Sharing out the kinetic energy in H₈⁷⁺ as a piece of the triangular lattice

Nuclei 1–8, each of charge 1, are fixed in the xy plane at (0,2), (1,1), (1,3), (2,0), (2,2), (2,4), (3,1) and (3,3), with x in units of 0.4 and y in units of 0.4√3. An electron in ℝ³, at distances r₁, …, r₈ from them, has H = −½Δ − 1/r₁ − … − 1/r₈ in atomic units. How well do fragments of fewer than 8 nuclei bound its ground energy E from below?

Bounds are rounded outwards (lower ones down, upper ones up). Gaps, and the percentages of them closed, come from the printed bounds.

The point group C₂v makes the sites within {2,3}, {4,6} and {7,8} equivalent. The distances are
site | to 1 | to 2 | to 3 | to 4 | to 5 | to 6 | to 7 | to 8
1 | 0 | 0.8 | 0.8 | 1.6 | 0.8 | 1.6 | 1.39 | 1.39
2 | 0.8 | 0 | 1.39 | 0.8 | 0.8 | 2.12 | 0.8 | 1.6
4 | 1.6 | 0.8 | 2.12 | 0 | 1.39 | 2.77 | 0.8 | 2.12
5 | 0.8 | 0.8 | 0.8 | 1.39 | 0 | 1.39 | 0.8 | 0.8
7 | 1.39 | 0.8 | 1.6 | 0.8 | 0.8 | 2.12 | 0 | 1.39

If H is an average of Hamiltonians with charges on fewer sites, E is at least the average of their ground energies, since H's ground state is a trial state for each of these fragments. If each fragment's weight is shared among its images under C₂v, it's enough to match the total charges 1 on {1}, 2 on {2,3}, 2 on {4,6}, 1 on {5} and 2 on {7,8}. Single atoms do best with charge 8 each and the weights 1/8, 1/4, 1/4, 1/8 and 1/4, which gives E ≥ −32. For more sites, a search with linear programs picks weights, and charges in steps of 0.5. Beyond pairs it skips some sets of sites, favouring the most spread out. Pairs are certified in spheroidal coordinates, larger fragments by Birman–Schwinger.

With nearest-neighbour pairs:
−½Δ − 4/r₁ − 4/r₂ (sites 0.8 apart) ≥ −14.14, weight 1/4
−½Δ − 4/r₂ − 4/r₄ (sites 0.8 apart) ≥ −14.14, weight 1/4
−½Δ − 4/r₄ − 4/r₇ (sites 0.8 apart) ≥ −14.14, weight 1/4
−½Δ − 4/r₅ − 4/r₇ (sites 0.8 apart) ≥ −14.14, weight 1/4
The charges add up: (1/4)(4) = 1 on {1}; (1/4)(4) + (1/4)(4) = 2 on {2,3}; (1/4)(4) + (1/4)(4) = 2 on {4,6}; (1/4)(4) = 1 on {5}; (1/4)(4) + (1/4)(4) = 2 on {7,8}. So E ≥ −(1/4)(14.14) − (1/4)(14.14) − (1/4)(14.14) − (1/4)(14.14) ≥ −14.14.

With all pairs:
−½Δ − 4/r₁ − 4/r₇ (sites 1.39 apart) ≥ −11.16, weight 1/4
−½Δ − 4/r₂ − 4/r₆ (sites 2.12 apart) ≥ −9.92, weight 1/4
−½Δ − 4/r₂ − 4/r₈ (sites 1.6 apart) ≥ −10.65, weight 1/4
−½Δ − 4/r₄ − 4/r₅ (sites 1.39 apart) ≥ −11.16, weight 1/4
The charges add up: (1/4)(4) = 1 on {1}; (1/4)(4) + (1/4)(4) = 2 on {2,3}; (1/4)(4) + (1/4)(4) = 2 on {4,6}; (1/4)(4) = 1 on {5}; (1/4)(4) + (1/4)(4) = 2 on {7,8}. So E ≥ −(1/4)(11.16) − (1/4)(9.92) − (1/4)(10.65) − (1/4)(11.16) ≥ −10.73.

With triples:
−½Δ − 2.5/r₁ − 2.5/r₄ − 2.5/r₈ (sites 1.6, 1.39, 2.12 apart) ≥ −6.85, weight 8/149
−½Δ − 3/r₁ − 3/r₄ − 3/r₈ ≥ −8.86, weight 32/447
−½Δ − 3/r₁ − 3/r₇ − 3/r₈ (sites 1.39, 1.39, 1.39 apart) ≥ −9.65, weight 97/447
−½Δ − 2.5/r₂ − 3/r₃ − 2/r₇ (sites 1.39, 0.8, 1.6 apart) ≥ −8.27, weight 26/149
−½Δ − 2.5/r₂ − 2/r₅ − 3/r₆ (sites 0.8, 2.12, 1.39 apart) ≥ −7.73, weight 62/149
−½Δ − 3/r₄ − 2.5/r₅ − 3/r₆ (sites 1.39, 2.77, 1.39 apart) ≥ −7.88, weight 10/149
The charges add up: (8/149)(2.5) + (32/447)(3) + (97/447)(3) = 1 on {1}; (26/149)(5.5) + (62/149)(2.5) = 2 on {2,3}; (8/149)(2.5) + (32/447)(3) + (62/149)(3) + (10/149)(6) = 2 on {4,6}; (62/149)(2) + (10/149)(2.5) = 1 on {5}; (8/149)(2.5) + (32/447)(3) + (97/447)(6) + (26/149)(2) = 2 on {7,8}. So E ≥ −(8/149)(6.85) − (32/447)(8.86) − (97/447)(9.65) − (26/149)(8.27) − (62/149)(7.73) − (10/149)(7.88) ≥ −8.29.

With quadruples:
−½Δ − 2/r₁ − 2/r₄ − 2/r₅ − 2/r₆ (sites 1.6, 0.8, 1.6, 1.39, 2.77, 1.39 apart) ≥ −7.66, weight 1/2
−½Δ − 2/r₂ − 2/r₃ − 2/r₇ − 2/r₈ (sites 1.39, 0.8, 1.6, 1.6, 0.8, 1.39 apart) ≥ −8.10, weight 1/2
The charges add up: (1/2)(2) = 1 on {1}; (1/2)(4) = 2 on {2,3}; (1/2)(4) = 2 on {4,6}; (1/2)(2) = 1 on {5}; (1/2)(4) = 2 on {7,8}. So E ≥ −(1/2)(7.66) − (1/2)(8.10) ≥ −7.88.

All 8 nuclei together, with 11 Sturmian shells each, give −7.4635 ≤ E ≤ −7.4579 in 2.4 s. Gaps are measured from −7.4579.
fragments | site sets tried | lower | gap/(−E) | previous gap closed | added time
atoms | 5 | −32 | 329% | – | –
nearest-neighbour pairs | 7 | −14.14 | 90% | 73% | 0.1 s
all pairs | 16 | −10.73 | 44% | 51% | 0.4 s
triples | 15 | −8.29 | 11% | 75% | 35 s
quadruples | 12 | −7.88 | 5.7% | 49% | 22 s

By weight, the chosen pairs are 1.63 apart, against 1.30 over all 28 pairs. Searching again without one pair and its equivalents takes −10.73 to −11.16 for {4,5}, −10.85 for {2,8}, −10.78 for {1,7} and −10.78 for {2,6}. The pair bound lets each fragment choose its own state, with these uncertified moments:
state | ⟨−½Δ⟩ | ⟨1/r⟩ at 1 | ⟨1/r⟩ at 2,3 | ⟨1/r⟩ at 4,6 | ⟨1/r⟩ at 5 | ⟨1/r⟩ at 7,8
{1,7}, charges 4, 4 | 7.20 | 2.29 | – | – | – | 2.29
{2,6}, charges 4, 4 | 7.84 | – | 2.22 | 2.22 | – | –
{2,8}, charges 4, 4 | 7.45 | – | 2.26 | – | – | 2.26
{4,5}, charges 4, 4 | 7.20 | – | – | 2.29 | 2.29 | –
all 8 | 2.0 | 1.31 | 1.29 | 0.770 | 1.76 | 1.12
On average they pay 7.42 of kinetic energy for 18.2 of attraction, where the real state pays 2.0 for 9.5.

The nuclei repel by at least 25.33, so the −14.14 from nearest-neighbour pairs, unlike the atoms' bound, puts this geometry above −0.5, the energy of hydrogen and 7 distant bare nuclei.